Ground-state phase diagram of the Ising model on the square-kagome lattice

The infinite square-kagome lattice has sites (−1,−1), (1,−1), (−1,1), (1,1) of type A and (3,0), (0,3) of type B, repeated with periods (6,0) and (0,6), with metric R² = x² + y². Each site has a spin σ = ±1, and H = Σ J σᵢσⱼ, counting each pair once, with couplings labelled by symmetry class.

class | R² | example | pairs per site
1 | 4 | (−1,1) to (1,1), A–A | 2/3
2 | 5 | (1,1) to (3,0), A–B | 4/3
3 | 8 | (−1,−1) to (1,1), A–A | 1/3
6 | 18 | (3,0) to (0,3), B–B | 2/3

Bound the ground-state energy per site, E₀, for all real J₁, J₂, J₃ and J₆.

With spatial averages C = ⟨σᵢσⱼ⟩, the energy per site is E = (2/3)J₁C₁ + (4/3)J₂C₂ + (1/3)J₃C₃ + (2/3)J₆C₆. An inequality that holds in every state of a small cluster can be averaged over all the cluster's symmetry images. That makes it a linear constraint on these moments in any configuration, periodic or not. Below, a, b, c, … are the values on a cluster's sites, in order, and brackets give the classes of their pairs.

On the right triangle a (1,−1), b (−1,1), c (1,1) [ac, bc in class 1; ab in 3], ⟨(a+b−c)²⟩ = 3 − 4C₁ + 2C₃ ≥ 1, as the sum is odd, so L₁ = 1 − 2C₁ + C₃ ≥ 0.
On the triangle a (3,0), b (1,1), c (0,3) [ab, bc in 2; ac in 6], (a−b+c)² ≥ 1 gives L₂ = 1 − 2C₂ + C₆ ≥ 0.
On the sites of L₂, (a+b+c)² ≥ 1 gives L₃ = 1 + 2C₂ + C₆ ≥ 0.
On (1,−1), (3,0), (1,1) [ac in 1; ab, bc in 2], (a−b+c)² ≥ 1 gives L₄ = 1 + C₁ − 2C₂ ≥ 0.
On the sites of L₄, (a+b+c)² ≥ 1 gives L₅ = 1 + C₁ + 2C₂ ≥ 0.
On the sites of L₁, (a+b+c)² ≥ 1 gives L₆ = 1 + 2C₁ + C₃ ≥ 0.
On a (1,−1), b (3,0), c (0,3), d (−1,1) [ab, cd in 2; da in 3; bc in 6], one of a = b, b = c, c = d, d ≠ a must fail. Their failure rates obey 2(1 − C₂)/2 + (1 − C₆)/2 + (1 + C₃)/2 ≥ 1, or L₇ = 2 − 2C₂ + C₃ − C₆ ≥ 0.
On the sites of L₇, one of a ≠ b, b = c, c ≠ d, d ≠ a must fail. Their failure rates obey 2(1 + C₂)/2 + (1 − C₆)/2 + (1 + C₃)/2 ≥ 1, or L₈ = 2 + 2C₂ + C₃ − C₆ ≥ 0.
On (−3,0), (1,1), (0,3) [bc in 2; ab in a further class 5, with R² = 17; ac in 6], (a+b−c)² ≥ 1 gives 1 − C₂ − C₆ + C₅ ≥ 0. On a (−1,−1), b (1,−1), c (3,0), d (−1,1), e (1,1) [ab, ad, be, de in 1; bc, ce in 2; ae, bd in 3; ac, cd in 5], ⟨(a+b−c+d+e)²⟩ = 5 + 8C₁ − 4C₂ + 4C₃ − 4C₅ ≥ 1, so 1 + 2C₁ − C₂ + C₃ − C₅ ≥ 0. Adding these two cancels C₅ and leaves L₉ = 2 + 2C₁ − 2C₂ + C₃ − C₆ ≥ 0.
On (−3,0), (1,1), (0,3) [bc in 2; ab in 5; ac in 6], (b+c−a)² ≥ 1 gives 1 + C₂ − C₆ − C₅ ≥ 0. On a (−1,−1), b (1,−1), c (3,0), d (−1,1), e (1,1) [ab, ad, be, de in 1; bc, ce in 2; ae, bd in 3; ac, cd in 5], ⟨(a+b+c+d+e)²⟩ = 5 + 8C₁ + 4C₂ + 4C₃ + 4C₅ ≥ 1, so 1 + 2C₁ + C₂ + C₃ + C₅ ≥ 0. Adding these two cancels C₅ and leaves L₁₀ = 2 + 2C₁ + 2C₂ + C₃ − C₆ ≥ 0.

These, with the obvious 1 − C₃ ≥ 0 and 1 − C₆ ≥ 0, enclose a polytope with 11 vertices. As E is linear, its least value at a vertex bounds E₀ from below.

vertex | k with Lₖ = 0 | C₁ | C₂ | C₃ | C₆ | E
I | 1, 2, 4, 7 | 1 | 1 | 1 | 1 | (2J₁ + 4J₂ + J₃ + 2J₆)/3
II | 1, 2, 3 | 1 | 0 | 1 | −1 | (2J₁ + J₃ − 2J₆)/3
III | 1, 3, 5, 8 | 1 | −1 | 1 | 1 | (2J₁ − 4J₂ + J₃ + 2J₆)/3
IV | 4, 7, 9 | 0 | 1/2 | 0 | 1 | (2J₂ + 2J₆)/3
V | 1, 6, 7, 8, 9, 10 | 0 | 0 | −1 | 1 | (2J₆ − J₃)/3
VI | 1, 2, 3, 6 | 0 | 0 | −1 | −1 | (−J₃ − 2J₆)/3
VII | 5, 8, 10 | 0 | −1/2 | 0 | 1 | (2J₆ − 2J₂)/3
VIII | 4, 5, 6, 9, 10 | −1 | 0 | 1 | 1 | (J₃ + 2J₆ − 2J₁)/3
IX | 2, 3, 4, 5, 6 | −1 | 0 | 1 | −1 | (J₃ − 2J₁ − 2J₆)/3
X | 1, 2, 4, 6, 7, 9 | 0 | 1/2 | −1 | 0 | (2J₂ − J₃)/3
XI | 1, 3, 5, 6, 8, 10 | 0 | −1/2 | −1 | 0 | (−2J₂ − J₃)/3

Periodic structures realize these:
I: σ = +1 everywhere.
II: σ = +1 only where y ≡ 0 mod 2 (6-site cell).
III: σ = −1 on type A and σ = +1 on type B.
IV: σ = −1 only where x + y ≡ 1 mod 3 (6-site cell).
V: σ = +1 only where x ≡ 2 mod 3 (6-site cell).
VI: σ = −1 only where y ≡ 3, 5 mod 6 (6-site cell).
VII: σ = −1 only where x − y ≡ 2, 3 mod 6 (6-site cell).
VIII: σ = −1 only where x − y ≡ 1, 2 mod 3 (6-site cell).
IX: σ = −1 only where 2x + y ≡ 0, 1, 5 mod 6 (6-site cell).
X: σ = −1 only at (3,0), (−1,1), (1,1), (5,1), (0,3), (−1,5), with periods (6,6), (6,−6) (12-site cell).
XI: σ = −1 only where x − 3y ≡ 2, 3, 4 mod 12 (12-site cell).

As all 11 are realized, the bound is always exact. A realized vertex is a ground state wherever no adjacent vertex (in brackets) is lower, for example:
IX: J₁ + J₂ + J₆ ≥ 0 (I), J₁ ≥ 0 (II), J₁ + J₆ ≥ J₂ (III), J₁ ≥ J₃ (VI), J₆ ≥ 0 (VIII), J₁ + J₂ + J₆ ≥ J₃ (X), J₁ + J₆ ≥ J₂ + J₃ (XI).
X: J₁ + J₂ + J₃ + J₆ ≥ 0 (I), J₃ + 2J₆ ≥ 0 (IV), J₆ ≥ J₂ (V), J₂ + J₆ ≤ 0 (VI), J₃ + J₆ ≥ J₁ + J₂ (VIII), J₃ ≥ J₁ + J₂ + J₆ (IX).
XI: J₁ + J₃ + J₆ ≥ J₂ (III), J₂ + J₆ ≥ 0 (V), J₂ ≥ J₆ (VI), J₃ + 2J₆ ≥ 0 (VII), J₂ + J₃ + J₆ ≥ J₁ (VIII), J₂ + J₃ ≥ J₁ + J₆ (IX).

The last table starts from the box in which each moment has its own range, and admits the Lₖ by cluster size. It counts the region's vertices and those that a structure realizes. The searches whose results were kept took 0.5 s.

inequalities | vertices | realized | relative volume
none | 16 | 2 | 5.82
up to 3 sites | 10 | 8 | 1.03
up to 4 sites | 11 | 9 | 1.01
up to 5 sites | 11 | 11 | 1.00